Seven pairs in 14 levels of a triaxial oscillator, with constant pairing

A grain has 14 twofold levels at ε₁, …, ε₁₄ = 0, 0.7, 2.2, 5.1, 5.8, 6.5, 6.5, 7.2, 7.9, 8.7, 9.4, 10.8, 12.3, 13. With b_i† creating a pair in level i and n_i = b_i†b_i = 0 or 1, H = Σ 2ε_i n_i − Σ G_ij b_i†b_j, where G_ij = 0.5 for all i and j. Bound the lowest energy E of 14 electrons that are all paired (3,432 states).

Bounds are rounded outwards (lower ones down, upper ones up). Gaps come from the printed numbers.

The best single filling of seven levels gives E ≤ 53.6 − 3.5 = 50.1. Second-order perturbation theory lowers that by 0.5²/1.4 + 0.5²/1.4 + 0.5²/2.8 + 0.5²/2.8 + … (49 terms) ≈ 1.701, to 48.399, which the bounds below show to be over E. ⟨H⟩ is linear in the positive matrix P_ij = ⟨b_i†b_j⟩ of trace 7, and a single pair's energies are ≥ −1.26, 0.91, 3.81, 8.98, …, so E ≥ 7·(−1.26) = −8.82. Yang's cap of 7·8/14 = 4 on P's eigenvalues gives E ≥ 4·(−1.26) + 3·0.91 ≥ −2.31.

Projected BCS gives E ≤ 45.250 and diagonalization gives E ≤ 45.185, a gain of 4.915 on the single filling, and gaps are shares of that. Minimizing ⟨H⟩ under more and more conditions that every state obeys (⪰ 0 marks a Gram matrix) gives lower bounds:
(1) P ⪰ 0, ⟨n_i⟩ ≤ 1 and Σ⟨n_i⟩ = 7 (105 moments, 40 ms): E ≥ 18.078, gap 552%. This optimum has |P(1,2)| = 1.00, above √((1 − ⟨n₁⟩)(1 − ⟨n₂⟩)) = √((1 − 1.00)(1 − 1.00)), which (2) forbids.
(2) Holes, ⟨b_i b_j†⟩ ⪰ 0 (105 moments, 50 ms): E ≥ 39.459, gap 117%.
(3) Positive density matrices for all 91 sets of two levels (196 moments, 0.3 s): E ≥ 39.459, no gain to these digits.
(4) ⟨n_i n_j⟩ ⪰ 0 and Σ_j ⟨n_i n_j⟩ = 7⟨n_i⟩ (196 moments, 0.3 s): E ≥ 44.997, gap 3.8%.
(5) The 28 matrices ⟨m b_i†b_j + (1 − m) b_j b_i†⟩ ⪰ 0, with m = n_k or 1 − n_k and i, j ≠ k (196 moments, 0.4 s): E ≥ 44.997, no gain to these digits.
(6) Both halves of (5) separately, with Σ_(k≠i,j) ⟨n_k b_i†b_j⟩ = 6 P_ij for i ≠ j (1,288 moments, 2 s): E ≥ 45.011, gap 3.5%.
At (5), dropping (2) gives 44.910, (3) gives 40.203 and (4) gives 43.312.

Some of the moments at some of these optima (uncertified), beside the trial states':
optimum | (1) | (2) | (4) | projected BCS | diagonalization
⟨n₁⟩ | 1.00 | 0.93 | 0.97 | 0.97 | 0.97
⟨n₄⟩ | 1.00 | 0.50 | 0.84 | 0.84 | 0.84
⟨n₅⟩ | 0.85 | 0.50 | 0.77 | 0.76 | 0.76
⟨n₆⟩ | 0.51 | 0.50 | 0.65 | 0.64 | 0.64
⟨n₇⟩ | 0.51 | 0.50 | 0.65 | 0.64 | 0.64
⟨n₈⟩ | 0.34 | 0.50 | 0.44 | 0.46 | 0.45
⟨n₉⟩ | 0.25 | 0.50 | 0.29 | 0.30 | 0.30
⟨n₁₀⟩ | 0.18 | 0.50 | 0.19 | 0.19 | 0.19
⟨n₁₁⟩ | 0.14 | 0.42 | 0.13 | 0.13 | 0.13
⟨n₁₄⟩ | 0.05 | 0.09 | 0.04 | 0.04 | 0.04
P(7,1) | 0.72 | 0.19 | 0.08 | 0.09 | 0.08
P(7,6) | 0.51 | 0.50 | 0.25 | 0.27 | 0.26
P(7,8) | 0.42 | 0.50 | 0.32 | 0.28 | 0.29
P(7,9) | 0.36 | 0.50 | 0.28 | 0.26 | 0.26
P(7,14) | 0.17 | 0.21 | 0.10 | 0.11 | 0.11
P's top eigenvalue | 7.00 | 4.71 | 2.39 | 2.38 | 2.37

So E is 45.011 to 45.185, with the lower bound from step (6), whose own certificate isn't printed. Other sectors are bounded by separate runs of step (6) and of the trial states. With levels 7 and 8 blocked by single electrons (energy 6.5 + 7.2) and six pairs in the rest, the total is 49.405 to 49.495. Breaking that pair changes the energy by 4.220 to 4.484, against 0.7 without interaction. With levels 6 and 8 blocked by single electrons (energy 6.5 + 7.2) and six pairs in the rest, the total is 49.405 to 49.495. Breaking that pair changes the energy by 4.220 to 4.484, against 0.7 without interaction.